Casimir bounds for a Heisenberg magnet on the infinite edge-decorated honeycomb lattice

Site i has spin sᵢ and spin vector Sᵢ (ħ = 1), for which its name also stands. Letters name the sites of a cell, subscripts give the cell's coordinates, and H is the sum of h over all translations. Enclose the ground-state energy per cell, e₀, for
  (a) h = 2a₀₀·c₀₀ + 2a₀₀·d₀₀ + 2a₀₀·f₀₀ − b₀₀·c₀₀ − b₀₀·d₁₀ − b₀₀·f₀₁, with spin 3/2 on sites a, c, d and f; 1/2 on site b
  (b) h = a₀₀·c₀₀ + a₀₀·d₀₀ + a₀₀·f₀₀ + 3b₀₀·c₀₀ + 3b₀₀·d₁₀ + 3b₀₀·f₀₁, with all spins 1
  (c) h = a₀₀·c₀₀ + a₀₀·d₀₀ + a₀₀·f₀₀ + b₀₀·c₀₀ + b₀₀·d₁₀ + b₀₀·f₀₁, with spin 1 on sites a, c, d and f; 1/2 on site b

Bounds are rounded outwards (lower ones down, upper ones up). Percentages come from the rounded numbers as printed.

(a) Giving each term its own lowest eigenvalue, e₀ ≥ −99/4. Larger blocks can do better, and the addition of angular momenta solves some of them. Translates of a term count as the same term.

If the spins of two groups of sites add up to p ≥ q, the scalar product of their spin vectors is at least −q(p + 1). Allowing stars (a site with some of its neighbours), write h as the sum of the left sides in
  −b₀₀·c₀₀ ≥ −3/4
  −b₀₀·d₁₀ ≥ −3/4
  −b₀₀·f₀₁ ≥ −3/4
  2a₀₀·(c₀₀ + d₀₀ + f₀₀) ≥ −2·(3/2)·(11/2) = −33/2
So e₀ ≥ −75/4 = −18.75.

For an upper bound, take the state, repeated in every cell, with
  c₀₀ + d₀₀ + f₀₀ (spin 9/2) and a₀₀ coupled to spin 3 up, with scalar product −33/4 and ⟨a₀₀ᶻ⟩ = −9/8, ⟨c₀₀ᶻ⟩ = ⟨d₀₀ᶻ⟩ = ⟨f₀₀ᶻ⟩ = 11/8
  b₀₀ᶻ = 1/2
In a group of sites at its largest spin p, Sᵢ acts as sᵢ/p times the group's spin, and an inner bond gives sᵢsⱼ. The moments follow from a rule: if spins p and q are coupled to total spin S with Sᶻ = S, the first has the mean z component [S(S+1) + p(p+1) − q(q+1)]/(2S + 2). A bond between separate factors of the state gives ⟨Sᵢᶻ⟩⟨Sⱼᶻ⟩. This gives ⟨h⟩ = 2·(−11/4) + 2·(−11/4) + 2·(−11/4) − (1/2)·(11/8) − (1/2)·(11/8) − (1/2)·(11/8) = −297/16 = −18.5625.

Hence −18.75 ≤ e₀ ≤ −18.5625, a gap of 1.0% of the trial energy's depth below the spectrum's mean (at 0).

(b) Term by term, e₀ ≥ −24.

Allowing stars, write h as the sum of the left sides in
  a₀₀·(c₀₀ + d₀₀ + f₀₀) ≥ −1·4 = −4
  3b₀₀·(c₀₀ + d₁₀ + f₀₁) ≥ −3·1·4 = −12
So e₀ ≥ −16.

For an upper bound, take the state, repeated in every cell, with
  c₀₀ + d₁₀ + f₀₁ (spin 3) and b₀₀ coupled to spin 2 up, with scalar product −4 and ⟨b₀₀ᶻ⟩ = −2/3, ⟨c₀₀ᶻ⟩ = ⟨d₁₀ᶻ⟩ = ⟨f₀₁ᶻ⟩ = 8/9
  a₀₀ᶻ = −1
This gives ⟨h⟩ = (−1)·(8/9) + (−1)·(8/9) + (−1)·(8/9) + 3·(−4/3) + 3·(−4/3) + 3·(−4/3) = −44/3 ≤ −14.6666.

Hence −16 ≤ e₀ ≤ −14.6666, a gap of 9.1% of the trial energy's depth below the spectrum's mean (at 0).

(c) Term by term, e₀ ≥ −9.

Allowing stars, write h as the sum of the left sides in
  a₀₀·(c₀₀ + d₀₀ + f₀₀) ≥ −4
  b₀₀·(c₀₀ + d₁₀ + f₀₁) ≥ −(1/2)·4 = −2
So e₀ ≥ −6.

For an upper bound, take the state, repeated in every cell, with
  c₀₀ + d₀₀ + f₀₀ (spin 3) and a₀₀ coupled to spin 2 up, with scalar product −4 and ⟨a₀₀ᶻ⟩ = −2/3, ⟨c₀₀ᶻ⟩ = ⟨d₀₀ᶻ⟩ = ⟨f₀₀ᶻ⟩ = 8/9
  b₀₀ᶻ = −1/2
This gives ⟨h⟩ = −4/3 − 4/3 − 4/3 + (−1/2)·(8/9) + (−1/2)·(8/9) + (−1/2)·(8/9) = −16/3 ≤ −5.3333.

Hence −6 ≤ e₀ ≤ −5.3333, a gap of 13% of the trial energy's depth below the spectrum's mean (at 0).